Free energy of the Ising ferromagnet on the deltoidal trihexagonal lattice

The infinite deltoidal trihexagonal lattice has sites A to F in each cell (x,y). The bonds are A–B, A–C, A–F(0,−1), B–D(−1,0), B–E, B–E(0,−1), C–D, C–E, C–E(1,−1), D–F, E–F, E–F(−1,0) and their translates, where a bare letter means cell 0. Each site has a spin + or −, and δᵢⱼ is 1 for equal spins and 0 otherwise. The Boltzmann weight has a factor (3/2)^δᵢⱼ for each bond. Up to a shift of the energy's zero, that is H = −ΣJσᵢσⱼ with βJ = 0.203. Z sums these weights on a box of N sites with free boundaries. Bound p = lim (ln Z)/N, which is −βf per site.

Bounds are rounded outwards (lower ones down, upper ones up). Gaps and percentages come from the printed numbers.

The best product state found is uniform. By Gibbs–Bogoliubov, p is at least any state's entropy plus its mean log weight, here ln 2 + ln(3/2), so p ≥ 1.0986.

Order the sites by y, then x, then letter, and write the weight as a product of one factor W per site, which depends on that site and on a few earlier ones, its shield. Summing over the last site turns its W into a number R(shield), and so on backwards, so each site multiplies Z by between min R and max R. Moving a positive factor from some sites in one W to their translates in another leaves p unchanged, and can make R more even. Each site is numbered 0, and its shield 1, 2, … is the first k of its list, but always includes those before the semicolon, with which it interacts.
A: F(0,−1); E(1,−1), D(−1,0), E(0,−1), F(−1,0), F(1,−1), E(2,−1), E(−1,0), E(3,−1), E(−2,0)
B: A, D(−1,0), E(0,−1); F(−1,0), E(1,−1), E(−1,0), E(2,−1), F(1,−1), E(3,−1), E(−2,0)
C: A, E(1,−1); F(−1,0), B, F(1,−1), E(2,−1), E(−1,0), E(3,−1), F(2,−1), E(−2,0)
D: C; E(1,−1), F(−1,0), B, F(1,−1), E(2,−1), E(3,−1), E(−1,0), F(2,−1), E(4,−1)
E: C, B, F(−1,0); D, E(−1,0), E(2,−1), E(1,−1), F(1,−1), E(−2,0), E(3,−1)
F: E, D; E(2,−1), E(1,−1), F(1,−1), E(3,−1), F(2,−1), F(−1,0), E(−1,0), E(4,−1)
Shield states are listed up to reversing all spins.

With nothing moved, only the sites that interact with site 0 matter.
A: W = (3/2)^δ₀₁, and R = 3/2 + 1 = 5/2 always.
B: W = (3/2)^(δ₀₁ + δ₀₂ + δ₀₃), so R(+++) = 27/8 + 1 = 35/8, R(++−) = R(+−+) = R(+−−) = 9/4 + 3/2 = 15/4.
C: W = (3/2)^(δ₀₁ + δ₀₂), so R(++) = 9/4 + 1 = 13/4, R(+−) = 2×3/2 = 3.
D: W = (3/2)^δ₀₁, and R = 3/2 + 1 = 5/2 always.
E: W = (3/2)^(δ₀₁ + δ₀₂ + δ₀₃), so R(+++) = 27/8 + 1 = 35/8, R(++−) = R(+−+) = R(+−−) = 9/4 + 3/2 = 15/4.
F: W = (3/2)^(δ₀₁ + δ₀₂), so R(++) = 9/4 + 1 = 13/4, R(+−) = 2×3/2 = 3.
Hence 5/2 × 15/4 × 3 × 5/2 × 15/4 × 3 ≤ e^(6p) ≤ 5/2 × 35/8 × 13/4 × 5/2 × 35/8 × 13/4, and 1.112 ≤ p ≤ 1.191.

At k = 2, move factors from 1,2 of C to 0,2 of A.
A: W = (3/2)^δ₀₁ · (10/9)^δ₀₂, so R(++) = 5/3 + 1 = 8/3, R(+−) = 3/2 + 10/9 = 47/18.
B: W = (3/2)^(δ₀₁ + δ₀₂ + δ₀₃), so R(+++) = 27/8 + 1 = 35/8, R(++−) = R(+−+) = R(+−−) = 9/4 + 3/2 = 15/4.
C: W = (3/2)^(δ₀₁ + δ₀₂) · (9/10)^δ₁₂, so R(++) = 81/40 + 9/10 = 117/40, R(+−) = 2×3/2 = 3.
D: W = (3/2)^δ₀₁, and R = 3/2 + 1 = 5/2 always.
E: W = (3/2)^(δ₀₁ + δ₀₂ + δ₀₃), so R(+++) = 27/8 + 1 = 35/8, R(++−) = R(+−+) = R(+−−) = 9/4 + 3/2 = 15/4.
F: W = (3/2)^(δ₀₁ + δ₀₂), so R(++) = 9/4 + 1 = 13/4, R(+−) = 2×3/2 = 3.
Hence 47/18 × 15/4 × 117/40 × 5/2 × 15/4 × 3 ≤ e^(6p) ≤ 8/3 × 35/8 × 3 × 5/2 × 35/8 × 13/4, and 1.115 ≤ p ≤ 1.188.

At k = 4, move factors from 1,2 of B to 0,3 of A; 1,3 of B to 0,4 of A; 2,3 of B to 0,2 of D; 1,2 of C to 0,2 of A; 1,4 of C to 1,0 of B; 2,3 of E to 0,4 of B; 1,2 of E to 0,4 of C; 1,3 of E to 0,3 of C and 1,2 of F to 0,4 of E.
A: W = (3/2)^δ₀₁ · (13/12)^(δ₀₂ + δ₀₃ + δ₀₄), so R(++++) = 1.907 + 1 = 2.907, R(+++−) = R(++−+) = R(+−++) = 1.7604 + 1.0833 ≈ 2.844, R(++−−) = R(+−+−) = R(+−−+) = 1.625 + 1.174 = 2.799, R(+−−−) = 1.500 + 1.271 = 2.771.
B: W = (3/2)^(δ₀₁ + δ₀₂ + δ₀₃) · (12/13)^(δ₁₂ + δ₁₃) · (13/14)^δ₂₃ · (32/31)^δ₀₁ · (17/16)^δ₀₄, so R(++++) = 2.929 + 0.791 = 3.720, R(+++−) = 2.756 + 0.841 = 3.597, R(++−+) = R(+−++) = 2.278 + 1.385 = 3.663, R(++−−) = R(+−+−) = 2.144 + 1.471 = 3.615, R(+−−+) = 1.528 + 2.089 = 3.617, R(+−−−) = 1.438 + 2.220 = 3.658.
C: W = (3/2)^(δ₀₁ + δ₀₂) · (12/13)^δ₁₂ · (31/32)^δ₁₄ · (12/11)^(δ₀₃ + δ₀₄), so R(++++) = 2.3945 + 0.8942 ≈ 3.289, R(+++−) = R(+−+−) = 2.266 + 1.007 = 3.273, R(++−+) = R(+−−+) = 2.1949 + 0.9755 ≈ 3.170, R(++−−) = 2.0769 + 1.0985 ≈ 3.175, R(+−++) = 1.729 + 1.453 = 3.182, R(+−−−) = 1.500 + 1.785 = 3.285.
D: W = (3/2)^δ₀₁ · (14/13)^δ₀₂, so R(+−++) = R(+−+−) = R(+−−+) = R(+−−−) = 3/2 + 14/13 = 67/26, and otherwise R = 34/13.
E: W = (3/2)^(δ₀₁ + δ₀₂ + δ₀₃) · (16/17)^δ₂₃ · (11/12)^(δ₁₂ + δ₁₃) · (13/12)^δ₀₄, so R(++++) = 2.8915 + 0.7908 ≈ 3.682, R(+++−) = 2.669 + 0.857 = 3.526, R(++−+) = R(+−++) = 2.234 + 1.375 = 3.609, R(++−−) = R(+−+−) = 2.0625 + 1.4896 ≈ 3.552, R(+−−+) = 1.529 + 2.118 = 3.647, R(+−−−) = 1.412 + 2.294 = 3.706.
F: W = (3/2)^(δ₀₁ + δ₀₂) · (12/13)^δ₁₂, and R = 27/13 + 12/13 = 3 always.
Hence, rounding outwards, 2.771 × 3.597 × 3.170 × 67/26 × 3.525 × 3 ≤ e^(6p) ≤ 2.908 × 3.720 × 3.289 × 34/13 × 3.706 × 3, and 1.126 ≤ p ≤ 1.157.

Next, arbitrary moved factors are optimized for each side separately, the lower one by a local search. The upper bound is then the Markov entropy decomposition, which replaces the entropy per site by that of a site given its shield. Gaps are relative to Δ = p − 1.0986, the gain over uniformly random states, which is 0.0426 at the midpoint of the best bounds.
k | shield states | p ≥ | p ≤ | gap/Δ | time
1 | 14 | 1.112 | 1.191 | 185% | 0.06 s
2 | 16 | 1.118 | 1.173 | 129% | 0.07 s
3 | 24 | 1.118 | 1.163 | 106% | 0.09 s
4 | 48 | 1.136 | 1.147 | 26% | 0.1 s
6 | 192 | 1.1407 | 1.1418 | 2.6% | 0.2 s
8 | 768 | 1.14115 | 1.14126 | 0.26% | 0.7 s
10 | 3,072 | 1.141183 | 1.141222 | 0.092% | 20 s

The Bethe approximation, 1.1394, lies 4.2% of Δ below the best lower bound. At k = 6, the upper bound is 1.191 with nothing moved, no better with one-site factors, 1.1420 with pairs, no better with triples and 1.1418 with four-site factors, as with all factors.

The local distribution that attains the k = 10 upper bound has, uncertified, ⟨δᵢⱼ⟩ = 0.609, against 0.500 in the product state. With the weight (3/2)^(δᵢⱼ) changed to w^(δᵢⱼ), w = 150/101 gives p ≤ 1.129131 and w = 303/200 gives p ≤ 1.153375. As p is convex in ln w, with slope 2⟨δᵢⱼ⟩, chords to p ≥ 1.141183 prove 0.6056 ≤ ⟨δᵢⱼ⟩ ≤ 0.6127, averaged over bonds. For the entropy s = p − 2⟨δᵢⱼ⟩ ln(3/2) that means 0.6443 ≤ s ≤ 0.6502, out of ln 2 = 0.693.